Free energy of the four-level solid-on-solid model on the square lattice

The infinite square lattice has a site at each integer (x,y). Bonds join sites that differ by (1,0) or (0,1). Each site has a height h = 0 to 3, with steps gᵢⱼ = |hᵢ − hⱼ|, and eᵢ is 1 at either wall (h = 0 or 3) and 0 between them. The Boltzmann weight has a factor (1/2)^gᵢⱼ for each bond and 2^eᵢ for each site. Bound κ = lim Z^(1/N), where Z sums these weights on a rectangle of N sites with free boundaries. The free energy per site is −kT ln κ.

Bounds are rounded outwards (lower ones down, upper ones up). Gaps and percentages come from the printed numbers.

Let λₙ and μₙ be the growth factors of Z per row on an open strip and on a cylinder, with rows of n sites. Building Z column by column instead uses a matrix S that is symmetric, because the weights are mirror symmetric. It is also positive semidefinite, by Schur's product theorem, since the matrix of weights along a bond of a row is. Rayleigh's principle for S, with half of a strip as trial vector, gives κ^(n−m) ≥ λₙ/λₘ for any m < n, and tr Sⁿ gives κⁿ ≤ μₙ (Calkin–Wilf).

Each growth factor is the top eigenvalue of a transfer matrix T. Rows equivalent under spatial symmetry or exchanging 0 with 3 and 1 with 2 form one class. Entry (i, j) sums the weights of all rows of class j that can follow one of class i.

Strip of 1, on 0, 1: 4T = [9 3; 6 6], so λ₁ = 3.
Strip of 2, on 00, 01, 02, 03, 11, 12: 128T = [520 136 40 16 40 16; 272 176 56 20 80 32; 160 112 88 34 64 40; 128 80 68 65 32 20; 160 160 64 16 160 64; 128 128 80 20 128 80] maps (38, 29, 21, 16, 26, 23) to (26208, 19752, 14304, 10944, 17952, 15744), so 19752/29 ≤ 128λ₂ ≤ 17952/26. Numerically, λ₂ ≈ 5.3711.
Cylinder of 2, joined both ways round, on 00, 01, 02, 03, 11, 12: 1024T = [4160 544 80 16 320 64; 2176 704 112 20 640 128; 1280 448 176 34 512 160; 1024 320 136 65 256 80; 1280 640 128 16 1280 256; 1024 512 160 20 1024 320] maps (45, 29, 19, 14, 24, 20) to (213680, 138664, 89900, 66598, 114656, 95224), so 89900/19 ≤ 1024μ₂ ≤ 138664/29. Numerically, μ₂ ≈ 4.6416.

Each eigenvalue lies between a Rayleigh quotient and the largest ratio (Tv)ᵢ/vᵢ of a positive vector (Collatz–Wielandt), and what follows uses those enclosures unrounded, or the exact values. The table takes the best m, and gives the least gap so far in ln κ over the estimated entropy, Δ ≈ 0.22 per site.
n | m | κ ≥ | κ ≤ | gap/Δ | time
2 | 1 | 1.7903 | 2.1545 | 84% | <0.01 s
3 | 2 | 1.9630 | 2.0951 | 30% | <0.01 s
4 | 3 | 2.0465 | 2.0882 | 9.2% | <0.01 s
5 | 4 | 2.0749 | 2.0871 | 2.7% | 0.01 s
6 | 5 | 2.0833 | 2.0869 | 0.78% | 0.07 s
7 | 6 | 2.08577 | 2.08678 | 0.22% | 0.3 s
8 | 7 | 2.08647 | 2.08677 | 0.065% | 1 s
9 | 8 | 2.086678 | 2.086764 | 0.019% | 8 s

The trial vector may also weight the states 0, 1, 2, 3 along each side of the strip: (2, 1, 1, 0) lifts √(λ₃/λ₁) from 1.8747 to 2.0832, and (0, 1, 1, 2) lifts √(λ₅/λ₃) from 2.060683 to 2.086748.

Altogether 2.086748 ≤ κ ≤ 2.086764, so 0.7356068 ≤ ln κ ≤ 0.7356146. Averaging each interaction independently, like Pauling, gives κ ≈ 6 × (1/2)² = 1.5000, whose logarithm lies 150% of Δ below the lower bound.